Order of two Bloch levels at Γ in a square lattice with plane group p4gm

A particle in the infinite continuum has H = −∇² + V, with

V = −0.6 C₁ + 0.4 C₂ + 0.4 C₃
C₁ = cos x cos y
C₂ = sin 2x sin y − sin x sin 2y
C₃ = cos 2x cos 2y

Lengths are in units of a/2π and energies of (2πħ/a)²/2m, for a square of side a. Reciprocal vectors G = (h, j) have integer entries, and |G|² = h² + j².

At Bloch vector k = (0, 0), sector A is even under (x, y) → (y + π, x + π), and odd under (−y + π, −x + π). Sector B is even under (−y + π, −x + π), and odd under (−x + π, y + π). Bound their lowest levels, E_A and E_B, and Δ = E_B − E_A.

Bounds are rounded outwards (lower ones down, upper ones up). Percentages and bounds on Δ come from the printed numbers.

Term by term V ≥ −(0.6×1 + 0.4×2 + 0.4×1) = −1.8, and subdividing the cell proves V ≥ v = −0.595.

Sector A has symmetrized waves of kinetic energy 1, 2, 4, …, of which twelve are needed.

function | kinetic energy t | mean square
f₁ = sin x − sin y | 1 | 1
f₂ = sin(x + y) | 2 | 1/2
f₃ = sin 2x + sin 2y | 4 | 1
f₄ = sin(2x + y) − sin(x + 2y) | 5 | 1
f₅ = sin(2x − y) + sin(x − 2y) | 5 | 1
f₆ = sin(2x + 2y) | 8 | 1/2
f₇ = sin 3x − sin 3y | 9 | 1
f₈ = sin(3x + y) + sin(x + 3y) | 10 | 1
f₉ = sin(3x − y) − sin(x − 3y) | 10 | 1
f₁₀ = sin(3x + 2y) − sin(2x + 3y) | 13 | 1
f₁₁ = sin(3x − 2y) + sin(2x − 3y) | 13 | 1
f₁₂ = sin(3x + 3y) | 18 | 1/2

C₁f₁ = (1/4) f₄ + (1/4) f₅
C₂f₁ = (1/2) f₂ − (1/2) f₃ + (1/2) f₆ − (1/4) f₈ + (1/4) f₉
C₃f₁ = (1/4) f₄ − (1/4) f₅ + (1/4) f₁₀ + (1/4) f₁₁
Vf₁ = 0.2 f₂ − 0.2 f₃ − 0.05 f₄ − 0.25 f₅ + 0.2 f₆ − 0.1 f₈ + 0.1 f₉ + 0.1 f₁₀ + 0.1 f₁₁
C₁f₂ = (1/4) f₃ + (1/4) f₆
C₂f₂ = (1/4) f₁ − (1/4) f₅ + (1/4) f₇ − (1/4) f₁₀
C₃f₂ = −(1/4) f₂ + (1/4) f₉ + (1/4) f₁₂
Vf₂ = 0.1 f₁ − 0.1 f₂ − 0.15 f₃ − 0.1 f₅ − 0.15 f₆ + 0.1 f₇ + 0.1 f₉ − 0.1 f₁₀ + 0.1 f₁₂

So f₁ has energy θ = 1, and squared couplings (after normalization) w₂ = 0.2²/2 = 0.02, w₃ = 0.2² = 0.04, w₄ = 0.05² = 0.0025, w₅ = 0.25² = 0.0625, w₆ = 0.2²/2 = 0.02, w₈ = 0.1² = 0.01, w₉ = 0.1² = 0.01, w₁₀ = 0.1² = 0.01 and w₁₁ = 0.1² = 0.01. Orthogonal to f₁ and f₂, H ≥ t + v ≥ 4 − 0.595 = 3.405. So E = 0.9429 is a lower bound if the Schur complement of H − E on f₁ and f₂ is nonnegative. Each other function lowers that by at most the product of its couplings over t + v − E, which leaves [[a, b], [b, c]], with
a = 0.0571 − 0.04/2.4621 − 0.065/3.4621 − 0.02/6.4621 − 0.02/8.4621 − 0.02/11.4621 ≥ 0.01487
c = 0.47855 − 0.0225/2.4621 − 0.01/3.4621 − 0.01125/6.4621 − 0.01/7.4621 − 0.01/8.4621 − 0.01/11.4621 − 0.005/16.4621 ≥ 0.46108
|b| = |0.1 − 0.03/2.4621 − 0.025/3.4621 + 0.015/6.4621 − 0.01/8.4621 + 0.01/11.4621| ≤ 0.08261
As a > 0 and ac ≥ b², E_A ≥ 0.9429. From above, f₁ + u f₂ has energy (1 + 0.2 u + 0.95 u²)/(1 + 0.5 u²), and u = −0.22 gives E_A ≤ 0.9784.

Sector B starts at t = 1, 2, 5, …, of which eight are needed.

function | t | mean square
g₁ = cos x − cos y | 1 | 1
g₂ = sin x sin y | 2 | 1/4
g₃ = cos 2x cos y − cos x cos 2y | 5 | 1/2
g₄ = sin 2x sin 2y | 8 | 1/4
g₅ = cos 3x − cos 3y | 9 | 1
g₆ = sin 3x sin y + sin x sin 3y | 10 | 1/2
g₇ = cos 3x cos 2y − cos 2x cos 3y | 13 | 1/2
g₈ = sin 3x sin 3y | 18 | 1/4

C₁g₁ = −(1/2) g₁ + (1/2) g₃
C₂g₁ = g₂ − g₄ + (1/2) g₆
C₃g₁ = −(1/2) g₃ + (1/2) g₇
Vg₁ = 0.3 g₁ + 0.4 g₂ − 0.5 g₃ − 0.4 g₄ + 0.2 g₆ + 0.2 g₇
C₁g₂ = (1/4) g₄
C₂g₂ = (1/4) g₁ + (1/4) g₃ − (1/4) g₅ + (1/4) g₇
C₃g₂ = (1/4) g₂ − (1/4) g₆ + (1/4) g₈
Vg₂ = 0.1 g₁ + 0.1 g₂ + 0.1 g₃ − 0.15 g₄ − 0.1 g₅ − 0.1 g₆ + 0.1 g₇ + 0.1 g₈

Here θ = 1 + 0.3 = 1.3, and w₂ = 0.4²/4 = 0.04, w₃ = 0.5²/2 = 0.125, w₄ = 0.4²/4 = 0.04, w₆ = 0.2²/2 = 0.02 and w₇ = 0.2²/2 = 0.02. Keeping g₁ and g₂, with E = 1.199 below 5 − 0.595:
a = 0.101 − 0.125/3.206 − 0.04/6.206 − 0.02/8.206 − 0.02/11.206 ≥ 0.0513
c = 0.22525 − 0.005/3.206 − 0.005625/6.206 − 0.01/7.206 − 0.005/8.206 − 0.005/11.206 − 0.0025/16.206 ≥ 0.2201
|b| = |0.1 + 0.025/3.206 − 0.015/6.206 + 0.01/8.206 − 0.01/11.206| ≤ 0.1058
As a > 0 and ac ≥ b², E_B ≥ 1.199. From above, g₁ + u g₂ has energy (1.3 + 0.2 u + 0.525 u²)/(1 + 0.25 u²), and u = −0.47 gives E_B ≤ 1.253.

So far 0.2206 ≤ Δ ≤ 0.3101, which already puts A lower. Now let P project on a sector's n functions of least kinetic energy, listed above or not. Ritz's upper bound ignores the rest. Schur's lower bound keeps the couplings to them, but lowers V to −0.595 among them. Aronszajn's lowers W = V + 0.595 ≥ 0 to WP(PWP)⁻¹PW, and also bounds the second level, which Temple's inequality needs.

sector | n | Ritz (upper) | Schur | Aronszajn | Temple | (upper − best lower)/splitting | time
A | 1 | 1.000 | 0.917 | 0.926 | 0.605 | 28% | 3 ms
A | 3 | 0.970 | 0.946 | 0.947 | 0.838 | 8.8% | 3 ms
A | 7 | 0.9522 | 0.9486 | 0.9486 | 0.9132 | 1.4% | 3 ms
A | 17 | 0.9488233 | 0.9488179 | 0.9488179 | 0.9486828 | 0.0021% | 4 ms
A | 40 | 0.94881805 | 0.94881804 | 0.94881804 | 0.94881803 | 3.8×10⁻⁶% | 6 ms
B | 1 | 1.30 | 1.11 | 1.13 | 0.35 | 65% | 3 ms
B | 3 | 1.2167 | 1.2082 | 1.2083 | 1.1468 | 3.2% | 3 ms
B | 7 | 1.20920 | 1.20907 | 1.20907 | 1.20696 | 0.050% | 3 ms
B | 16 | 1.20907464 | 1.20907463 | 1.20907463 | 1.20907437 | 3.8×10⁻⁶% | 4 ms

Hence 0.26025658 ≤ Δ ≤ 0.26025660, and A is lower. Among all the levels at this k (uncertified), E_A is shared by bands 3 and 4 and E_B is band 5.

First-order perturbation theory gives Δ = 0.3. Second order gives 1 − 0.02/1 − 0.04/3 − 0.065/4 − 0.02/7 − 0.02/9 − 0.02/12 ≈ 0.9437 for A, which is provably too low, by about 2.0% of |Δ|. For B it gives 1.3 − 0.04/1 − 0.125/4 − 0.04/7 − 0.02/9 − 0.02/12 ≈ 1.2191, which is provably too high, by about 3.9% of |Δ|.

Against E_B ≈ 1.20907463, at n = 7 the Ritz value, 1.20919096, is 0.00011633 too high and the Schur bound, 1.20907015, is 0.00000448 too low. The omitted part of the state has mean kinetic energy 19 and mean potential 0.05 (uncertified), where the bound assumes −0.595. Giving every omitted function the least of their kinetic energies, 17, makes the Schur bound 1.20905556, which multiplies its error by 4.3. Using the floor −1.8 instead makes the Schur bound 1.20906079, which multiplies its error by 3.1.